Blume–Emery–Griffiths model on the breathing square lattice, with J₁, J₂, K₁ and D

The infinite breathing square lattice has sites (0,0), (3,0), (0,3), (3,3), repeated with periods (7,0) and (0,7), with metric R² = x² + y². Each site has a spin S = 0 or ±1, and H = Σ J SᵢSⱼ + Σ K Sᵢ²Sⱼ² + Σ D Sᵢ², counting each pair once, with couplings labelled by symmetry class.

class | R² | example | pairs per site
1 | 9 | (0,0) to (3,0) | 1
2 | 16 | (−4,0) to (0,0) | 1

Bound the ground-state energy per site, E₀, for (J₁, J₂, K₁, D) = (4, −3, 3, 5), (−4, 3, 1, 2) and (4, 2, 1, 1).

With spatial averages Q = ⟨S²⟩, C = ⟨SᵢSⱼ⟩ and X = ⟨Sᵢ²Sⱼ²⟩, the energy per site is E = J₁C₁ + J₂C₂ + K₁X₁ + DQ. An inequality that holds in every state of a small cluster can be averaged over all the cluster's symmetry images. That makes it a linear constraint on these moments in any configuration, periodic or not. Below, a, b, c, … are the values on a cluster's sites, in order, and brackets give the classes of their pairs. Each step adds a constraint that the last optimum violates, and minimizes E again. The steps were picked from a wider search, with the final certificate known.

For (4, −3, 3, 5), E = 5Q + 4C₁ − 3C₂ + 3X₁. Term by term, E ≥ −7 at the moments (Q, C₁, C₂, X₁) = (0, −1, 1, 0).
On the pair a (−4,0), b (0,0) [in class 2], the integer N = b−a has ⟨N⟩ = 0 and ⟨N²⟩ = 2Q − 2C₂, so N(N−1) ≥ 0 gives L₁ = Q − C₂ ≥ 0. It was −1 at the last optimum; now linear programming gives E ≥ −4 at (0, −1, 0, 0).
On (0,0), (3,0) [in class 1], ab + a²b² ≥ 0 in all 3² states, so L₂ = C₁ + X₁ ≥ 0. It was −1; now E ≥ −1 at (0, −1, 0, 1).
On the sites of L₂, a² + b² − 2a²b² ≥ 0 in all 3² states, so L₃ = Q − X₁ ≥ 0. It was −1; now E ≥ 0 at (0, 0, 0, 0).
The certificate is E = 3L₁ + 4L₂ + L₃ + Q, in which no term is negative. From above, a search of periodic cells suggests S = 0 everywhere. Per cell SᵢSⱼ sums to 0 over 4 and 0 over 4 pairs, which matches the optimum, so E₀ = 0.
Relative to the ordering energy (a uniformly random configuration’s energy minus this one’s), 14/3, the gap went 150%, 86%, 21%, 0, and dropping one constraint reopens it to 64% (L₁), 86% (L₂) or 21% (L₃). For general couplings the multipliers are −J₂ on L₁, J₁ on L₂, J₁ − K₁ on L₃ and J₂ + K₁ + D − J₁ on Q. Varying K₁ alone, the proof holds for 2 ≤ K₁ ≤ 4. Below 2 the structure is beaten by S = −1 where x + y ≡ 0 mod 2; otherwise S = +1 (8-site cell), with moments (1, −1, 1, 1).

For (−4, 3, 1, 2), E = 2Q − 4C₁ + 3C₂ + X₁. With L₁ to L₃, E ≥ −7 at (0, 1, −1, 0).
On the sites of L₂, (a−b)(a−b−1) ≥ 0 gives L₄ = Q − C₁ ≥ 0. It was −1; now E ≥ −5 at (1, 1, −1, 0).
On the sites of L₂, −ab + a²b² ≥ 0 in all 3² states, so L₅ = −C₁ + X₁ ≥ 0. It was −1; now E ≥ −4 at (1, 1, −1, 1).
The certificate is E + 4 = 2L₄ + L₅ + (1 − C₁) + 3(1 + C₂). Take S = −1 where x + y ≡ 0, 3, 6 mod 14; otherwise S = +1 (8-site cell). Per cell SᵢSⱼ sums to 8 over 8 and −8 over 8 pairs, which matches the optimum, so E₀ = −4.
Relative to the ordering energy, 16/9 + 4 = 52/9, the gap went 52%, 17%, 0, and dropping one constraint reopens it to 17% (L₅). Dropping just L₄ costs nothing. The simpler choice of S = 0 everywhere has moments (0, 0, 0, 0), so the certificate's nonzero terms are 1 − C₁ = 1 and 1 + C₂ = 1, and it lies 1 + 3·1 = 4 above the lower bound.

For (4, 2, 1, 1), E = Q + 4C₁ + 2C₂ + X₁. With L₁ to L₅, E ≥ −4 at (1, −1, −1, 1).
The certificate is E + 4 = 2L₂ + L₃ + 2(1 + C₁) + 2(1 + C₂). Take S = −1 where x + y ≡ 0, 6 mod 7; otherwise S = +1 (4-site cell). Per cell SᵢSⱼ sums to −4 over 4 and −4 over 4 pairs, which matches the optimum, so E₀ = −4.
Relative to the ordering energy, 10/9 + 4 = 46/9, dropping one constraint reopens the gap to 39% (L₂) or 20% (L₃). As X₁ = 1 + L₂ − (1 + C₁), and X₁ ≤ 1 always, any configuration within ε of E₀ has 1 − (1/2)ε ≤ X₁ ≤ 1.

The searches whose results were kept took 0.2 s.